Two qubits with antisymmetric exchange, and one mode with bond coupling

With Pauli matrices X, Y, Z and an untruncated oscillator a, in units of a's quantum,
H = 1.5Z₁ + 3Z₂ + 0.5(X₁Z₂ − Z₁X₂) + a†a + 0.3(X₁Z₂ − Z₁X₂)(a + a†).
Bound the ground energy E from below, by sums of squares and by constraints on the ground state's moments.

Bounds are rounded outwards (lower ones down, upper ones up). Gaps and percentages come from the printed numbers.

H is real. A Ritz state with up to 6 quanta gives E ≤ −4.67893133, which is S ≈ 0.0564 below the uncoupled level at −4.6225. Dropping the square A†A with A = 0.3(X₁Z₂ − Z₁X₂) + a leaves −0.18 + 1.5Z₁ + 3Z₂ + 0.5(X₁Z₂ − Z₁X₂) + 0.18Y₁Y₂, so E ≥ −4.8158, a gap of 2.4 S.

Any other squares A†A may be dropped too, if what remains acts on the qubits alone. Letting A combine a, a† and qubit operators of the same symmetry gives −4.67924, closing 99.8% of that gap. No single further pair of terms, a Pauli operator times a lowering and a raising operator, gains much.

Pruned and rounded, such a certificate is H = R + Σ Qᵢⱼvᵢ†vⱼ, with Q positive semidefinite and given by its lower triangle:
v = (Z₁, X₁Z₂, iY₁Z₂, Z₁X₂, iZ₁Y₂, a, a†),
Q = [0.13; −0.188, 0.364; 0.228, −0.395, 0.448; 0.271, −0.483, 0.541, 0.657; −0.27, 0.467, −0.529, −0.64, 0.627; 0.057, 0.209, −0.107, −0.172, 0.126, 0.973; −0.057, 0.091, −0.107, −0.128, 0.126, 0, 0.027].
Expanding reproduces H's terms with oscillators, here up to adjoints:
X₁Z₂a: 0.209 + 0.091 = 0.3
Z₁X₂a: −0.172 − 0.128 = −0.3
a†a: 0.973 + 0.027 = 1
Z₁a: 0.057 − 0.057 = 0
iY₁Z₂a: 0.107 − 0.107 = 0
iZ₁Y₂a: −0.126 + 0.126 = 0
What remains is R = −2.253 + 0.71Z₁ − 0.542X₂ + 1.72Z₂ + 1.058X₁X₂ + 0.044X₁Z₂ + 0.966Y₁Y₂ − 0.5Z₁X₂, whose lowest eigenvalue gives E ≥ −4.688. This short version closes 93% of the first gap.

Allowing every A that is linear in the oscillator is the same as minimizing ⟨H⟩ over moments of degree 2 with all ⟨A†A⟩ ≥ 0, and gives −4.67893134. An eigenstate also has ⟨[H, O]⟩ = 0.
A ground state has ⟨O†[H, O]⟩ ≥ 0 as well, since O cannot lower its energy. One case limits the fourth moment:
O = a²: ⟨0.6(X₁Z₂a†²a − Z₁X₂a†²a) + 2a†²a²⟩ ≤ 0.

With O running over the products whose commutator fits the degree, and ⟨Oᵢ†[H, Oⱼ]⟩ a positive matrix, these constraints leave the bound at −4.67893134, a gap of 1.8e-7 S, both at degree 2 (51 moments, 40 ms) and at degree 4 (125 moments, 0.2 s). The solver's residuals are bounded with the ground state's ‖aᵏψ‖ ≤ 0.6ᵏ, which follows from taking those powers for O. Maximizing ⟨H⟩ under all the constraints gives E ≤ −4.6789313 with no trial state.

With ⟨H⟩ held below the Ritz bound, the squares and commutators of degree 4, with the limits on fourth moments, enclose these moments of the equal mixture of ground states:
moment | optimum with squares of degree 2 (uncertified) | proved
⟨Z₁⟩ | −0.923 | [−0.9232, −0.9231]
⟨Z₂⟩ | −0.977 | [−0.9773, −0.9772]
⟨X₁Z₂⟩ | −0.359 | [−0.3590, −0.3589]
⟨Z₁X₂⟩ | 0.194 | [0.1935, 0.1936]
⟨X₁Z₂a⟩ | −0.126 | [−0.1260, −0.1259]
⟨Z₁X₂a⟩ | 0.076 | [0.0759, 0.0760]
⟨a²⟩ | 0.061 | [0.0605, 0.0606]
⟨a†a⟩ | 0.035 | [0.0351, 0.0352]